One electron on the bare nuclei of C₂H₅NO (SMILES N/C=C/O)

The 9 nuclei of C₂H₅NO are fixed by this idealized Z-matrix, in bohr and degrees:
N1
C2 N1 2.6
C3 C2 2.5 N1 127
O4 C3 2.6 C2 125 N1 180
H5 N1 1.9 C2 114 C3 145
H6 N1 1.9 C2 114 C3 15
H7 C2 2.05 N1 113 H5 −35
H8 C3 2.05 C2 124 N1 0
H9 O4 1.85 C3 109 C2 0
One nonrelativistic electron in ℝ³ has H = −½Δ − Σ Zᵢ/rᵢ in atomic units. We enclose the deepest levels of this ion, C₂H₅NO³¹⁺.

Bounds are rounded outwards (lower ones down, upper ones up). Percentages come from the printed numbers.

Near a nucleus Z, the other 8 attract by Φ + U₁ + U₂ + …, where the multipole Uₗ has the angular mean square (Mₗrˡ)²/(2l+1), so M₁ is the field. Its 1s level should be near e = −Z²/2 − Φ. Distances are shown rounded, but all sums use them unrounded.
N1: Φ = 6/2.6 + 6/4.56 + 8/6.97 + 2×1/1.9 + 1/3.89 + 1/5.22 + 1/7.25 ≈ 6.409, so e ≈ −30.909. The fields, 0.89 from C2, 0.29 from C3, 0.28 from H5, 0.28 from H6 and 4 more, combine to M₁ = 1.22; M₂ = 0.390 and M₃ = 0.236.
C2: Φ = 7/2.6 + 6/2.5 + 8/4.52 + 2×1/3.79 + 1/2.05 + 1/4.02 + 1/4.65 ≈ 8.340, so e ≈ −26.340. The fields, 1.0 from N1, 0.96 from C3, 0.39 from O4, 0.24 from H7 and 4 more, combine to M₁ = 0.783; M₂ = 0.654 and M₃ = 0.289.
C3: Φ = 7/4.56 + 6/2.5 + 8/2.6 + 1/6.04 + 1/4.91 + 1/3.95 + 1/2.05 + 1/3.65 ≈ 8.395, so e ≈ −26.395. The fields, 1.2 from O4, 0.96 from C2, 0.34 from N1, 0.24 from H8 and 4 more, combine to M₁ = 0.877; M₂ = 0.661 and M₃ = 0.309.
O4: Φ = 7/6.97 + 6/4.52 + 6/2.6 + 1/8.24 + 1/7.49 + 1/5.03 + 1/3.84 + 1/1.85 ≈ 5.893, so e ≈ −37.893. The fields, 0.89 from C3, 0.29 from C2, 0.29 from H9, 0.14 from N1 and 4 more, combine to M₁ = 1.38; M₂ = 0.394 and M₃ = 0.189.

Cutting space into disjoint balls and their exterior, with Neumann conditions, lowers every level. For a nucleus alone in a ball of radius d, the slopes of hydrogen's regular s and p solutions at Zd give floors, in units of Z²: O (d = 1.1) has its first two levels above −0.501×64 and −0.151×64; N (d = 0.8) has its first two levels above −0.503×49 and −0.181×49; C (d = 0.9) has its first two levels above −0.504×36 and −0.183×36; H (d = 0.5) has no level under −3.056. In C3's ball the others attract by at most Σ Z/(distance − 0.9) ≈ 7/3.66 + 6/1.6 + 8/1.7 + 1/5.14 + 1/4.01 + 1/3.05 + 1/1.15 + 1/2.75, which rounds up to 12.4. The exterior's potential is harmonic, so it is lowest on some ball's surface. For each ball, here are that attraction, the floors under its first two levels, and the floor under the potential on its surface.
ball | others | first | second | surface
N1 | 8.8 | −33.5 | −17.7 | −17.6
C2 | 12.3 | −30.5 | −18.9 | −19.0
C3 | 12.4 | −30.6 | −19.0 | −19.1
O4 | 9.2 | −41.3 | −18.9 | −16.5
H9 (the worst H) | 11.1 | −14.2 | – | −13.1
So at most 4 levels lie under ρ = −19.1, set by C3's surface, and the ground energy is at least −41.3, against −512 for the united atom.

With that count, Temple's lower bound lies about σ²/(−19.1 − e) under the energy of a trial function with variance σ². A plain 1s has σ² ≈ M₁²/Z² + 9M₂²/2Z⁴ + 45M₃²/Z⁶. The factor 1 + Σ Uₗ(1/(lZ²) + r/((l+1)Z)), over l ≤ L, cancels those multipoles and gains about 9M₁²/4Z⁴ + 15M₂²/2Z⁶ + 525M₃²/8Z⁸.
N1: σ² ≈ 1.22²/49 + 0.390²/534 + 0.236²/2614 ≈ 0.031, and with every remainder bounded it is at most 0.031, costing 0.031/11.8 = 0.0026. Polarizing gains 0.0014 + 9.7×10⁻⁶ + 6.3×10⁻⁷, and leaves σ² ≤ 0.00041, 4.9×10⁻⁵, 2.1×10⁻⁵ for L = 1, 2, 3.
C2: σ² ≈ 0.783²/36 + 0.654²/288 + 0.289²/1037 ≈ 0.019, and with every remainder bounded it is at most 0.019, costing 0.019/7.24 = 0.0026. Polarizing gains 0.0011 + 6.9×10⁻⁵ + 3.3×10⁻⁶, and leaves σ² ≤ 0.0017, 0.00014, 2.6×10⁻⁵ for L = 1, 2, 3.
C3: σ² ≈ 0.877²/36 + 0.661²/288 + 0.309²/1037 ≈ 0.023, and with every remainder bounded it is at most 0.024, costing 0.024/7.30 = 0.0033. Polarizing gains 0.0013 + 7.0×10⁻⁵ + 3.7×10⁻⁶, and leaves σ² ≤ 0.0018, 0.00016, 3.4×10⁻⁵ for L = 1, 2, 3.
O4: σ² ≈ 1.38²/64 + 0.394²/910 + 0.189²/5825 ≈ 0.030, and with every remainder bounded it is at most 0.031, costing 0.031/18.8 = 0.0016. Polarizing gains 0.0010 + 4.4×10⁻⁶ + 1.4×10⁻⁷, and leaves σ² ≤ 0.00023, 1.8×10⁻⁵, 9.5×10⁻⁶ for L = 1, 2, 3.

Lehmann's method treats the 4 functions together: if (H−λ)(H−ρ) is negative on the span of m of them, m levels lie between λ and ρ. Terms between sites are bounded by Cauchy–Schwarz. This and Ritz's upper bounds take 0.4 s of interval arithmetic. The table has each level's enclosure without polarization, its widths before rounding as L grows, and the best enclosure.
level | near | L=0 | widths at L=1, 2, 3 | best | width/Φ
1 | O4 | [−37.8944, −37.8927] | 1×10⁻⁵, 9×10⁻⁷, 4×10⁻⁷ | [−37.8937723, −37.8937718] | 8×10⁻⁶%
2 | N1 | [−30.9120, −30.9093] | 3×10⁻⁵, 4×10⁻⁶, 2×10⁻⁶ | [−30.910784, −30.910782] | 3×10⁻⁵%
3 | C3 | [−26.3984, −26.3950] | 0.0003, 6×10⁻⁵, 4×10⁻⁵ | [−26.39655, −26.39650] | 0.0006%
4 | C2 | [−26.3422, −26.3395] | 0.0003, 5×10⁻⁵, 3×10⁻⁵ | [−26.34068, −26.34064] | 0.0005%

The C levels spread over at least 0.0558, from C3 up to C2. To more digits C3's e is in [−26.3950959, −26.3950958], so level 3 lies between 0.00140 and 0.00146 below it. The balls' −41.3 was 9.0% too low.